Squares of differential operators for a position-dependent mass

(a) On the line, with p = −i d/dx, let H = 2px²p + p² + 4x⁴ + 3x². Enclose E₀, the infimum of ⟨H⟩.
(b) As in (a), with H = 2px²p + p² + 4x⁴ + 4x².

Bounds are rounded outwards (lower ones down, upper ones up). Gaps and percentages come from the rounded numbers as printed.

(a) H is real, so take ψ real. Products are reduced by parts: ∫fψψ′ = −½∫f′ψ².

The squares
  4‖x²ψ − (1/8)ψ‖² = ⟨4x⁴ − x² + 1/16⟩
  2‖xψ′‖² = ⟨2px²p⟩
  ‖ψ′ + 2xψ‖² = ⟨p² + 4x² − 2⟩
add up to ⟨H − 31/16⟩, so E₀ ≥ 31/16 > 1.93.

Mixing xψ′ into the squares does better:
  4‖x²ψ + (7/10)xψ′ + (1/5)ψ‖² = ⟨(49/25)px²p + 4x⁴ − (34/5)x² − 2/5⟩
  (1/25)‖xψ′ + ψ‖² = ⟨(1/25)px²p⟩
  ‖ψ′ + (31/10)xψ‖² = ⟨p² + (961/100)x² − 31/10⟩
  (19/100)‖xψ‖² = ⟨(19/100)x²⟩
These add up to ⟨H − 7/2⟩, so E₀ ≥ 7/2 = 3.5.

The state e^(−3x²/2) has ⟨px²p⟩ = 3/4, ⟨p²⟩ = 3/2, ⟨x⁴⟩ = 1/12 and ⟨x²⟩ = 1/6, so E₀ ≤ 3/2 + 3/2 + 1/3 + 1/2 = 23/6 < 3.84.

So 3.50 ≤ E₀ ≤ 3.84, a gap of 12% of the height above the least value of H's Weyl symbol (2.75). Numerically (uncertified) E₀ ≈ 3.748. On the same scale the lower bounds 1.93 and 3.50 miss it by 66% and 9.0%, and the upper by 3.3%.

(b) The squares
  4‖x²ψ − (1/4)ψ‖² = ⟨4x⁴ − 2x² + 1/4⟩
  2‖xψ′‖² = ⟨2px²p⟩
  ‖ψ′ + (12/5)xψ‖² = ⟨p² + (144/25)x² − 12/5⟩
  (6/25)‖xψ‖² = ⟨(6/25)x²⟩
add up to ⟨H − 43/20⟩, so E₀ ≥ 43/20 = 2.15.

Mixing xψ′ into the squares does better:
  4‖x²ψ + (11/16)xψ′ + (3/16)ψ‖² = ⟨(121/64)px²p + 4x⁴ − (27/4)x² − 3/8⟩
  (7/64)‖xψ′ + ψ‖² = ⟨(7/64)px²p⟩
  ‖ψ′ + (13/4)xψ‖² = ⟨p² + (169/16)x² − 13/4⟩
  (3/16)‖xψ‖² = ⟨(3/16)x²⟩
These add up to ⟨H − 29/8⟩, so E₀ ≥ 29/8 > 3.62.

The state e^(−3x²/2) has ⟨px²p⟩ = 3/4, ⟨p²⟩ = 3/2, ⟨x⁴⟩ = 1/12 and ⟨x²⟩ = 1/6, so E₀ ≤ 3/2 + 3/2 + 1/3 + 2/3 = 4.

So 3.62 ≤ E₀ ≤ 4.00, a gap of 13% of the height above the least value of H's Weyl symbol (2.92). Numerically (uncertified) E₀ ≈ 3.923. On the same scale the lower bounds 2.15 and 3.62 miss it by 61% and 10%, and the upper by 2.6%.